Two bosons and an impurity in a one-dimensional trap

Two identical bosons A of mass 1 and an atom B of mass 6 move on a continuous line, each in a harmonic trap with ħ = ω = 1. Pairs repel by gδ(x − x′), with g(AA) = 0 and g(AB) = 10. E is the lowest level of odd parity of the internal motion, without the centre of mass's ½.

Bounds are rounded outwards (lower ones down, upper ones up). Gaps come from the printed numbers.

In mass-scaled coordinates this is a plane oscillator, where a pair of reduced mass μ makes a δ line of strength γ = g√μ: 10√(6/7) = 9.2582 for AB. Each ordering fills a wedge of angle φ, with cos²φ = (1/2) × (6/7)/1² = 3/7 (49.107°) for AAB and cos²φ = (6/7) × (6/7)/6² = 1/49 (81.787°) for ABA. Free levels are 2, 4, 4, 6, 6, 6, 8, 8, …, and hard cores on all three pairs give 1 + 180°/49.107° in AAB, so 2 ≤ E ≤ 4.666.

In the free state with (1, 0) quanta along and across AA, √π V = 2 × 9.2582 × 3/7 ≈ 7.936, so first order estimates 2 + 7.936/√π = 6.477, beyond even the hard-core value.

Weinstein weakens each line by letting it act on only n Hermite modes. With G their free resolvent, each negative eigenvalue of 1/γ + G(ε) is a level lifted above ε. Take ε = 2.72 and the mode x exp(−x²/2), which leaves 1.22 for the motion across. On one line G = Γ(−0.36)/2Γ(0.14) = −0.29156. Between lines whose directions differ by θ, √π G = Σⱼ C(2j, j) 4⁻ʲ cos²ʲ⁻¹θ (cos²θ − 2j sin²θ)/(2j + 2 − ε):
AB and the other AB, θ = 180° − 81.787°: −√(1/49) × [−1/0.72 − (95/98)/1.28 − (573/19208)/3.28 − 0.000762/5.28 − 1.82×10⁻⁵/7.28 + …], so the whole series gives G = 0.17373.
On the normalized sum of the AB modes, 1/γ + G = 0.10801 − 0.29156 + 0.17373 ≈ −0.0098. Of one free level under 2.72, none can stay, so E ≥ 2.72. At 2.77, 0.047 lifts zero of one, too few.

Rayleigh–Ritz with polynomials in each wedge's polar coordinates gives upper bounds. Gaps are relative to the shift from 2, about 0.731.
n | trial functions | lower | upper | gap | time
1 | 4 | 2.72 | 2.98 | 36% | 40 ms
2 | 12 | 2.7305 | 2.7327 | 0.30% | 40 ms
4 | 40 | 2.73095 | 2.73107 | 0.016% | 50 ms
8 | 84 | 2.731023 | 2.731045 | 0.0030% | 60 ms
16 | 180 | 2.7310388 | 2.7310431 | 0.00059% | 90 ms
32 | 288 | 2.73104209 | 2.73104300 | 0.00012% | 0.18 s
So 2.73104209 ≤ E ≤ 2.73104300.

The same methods enclose the other low levels of this symmetry.
level | free | bounds (lower at n = 8) | all cores hard
second | 4 | [4.705297, 4.705362] | 1 + 360°/81.787° ≈ 5.402 in ABA
third | 4 | [5.222061, 5.222062] | 3 + 180°/49.107° ≈ 6.665 in AAB
fourth | 6 | [6.363315, 6.363316] | 3 + 360°/81.787° ≈ 7.402 in ABA
fifth | 6 | [6.68448, 6.68463] | 1 + 360°/49.107° ≈ 8.331 in AAB
sixth | 6 | [7.199029, 7.199032] | 5 + 180°/49.107° ≈ 8.665 in AAB

Scaling all couplings:
g(AB) | lower at n = 16 | upper
1 | 2.3115846 | 2.3115848
5 | 2.6453469 | 2.6453492
20 | 2.7798719 | 2.7798785
100 | 2.821848 | 2.821859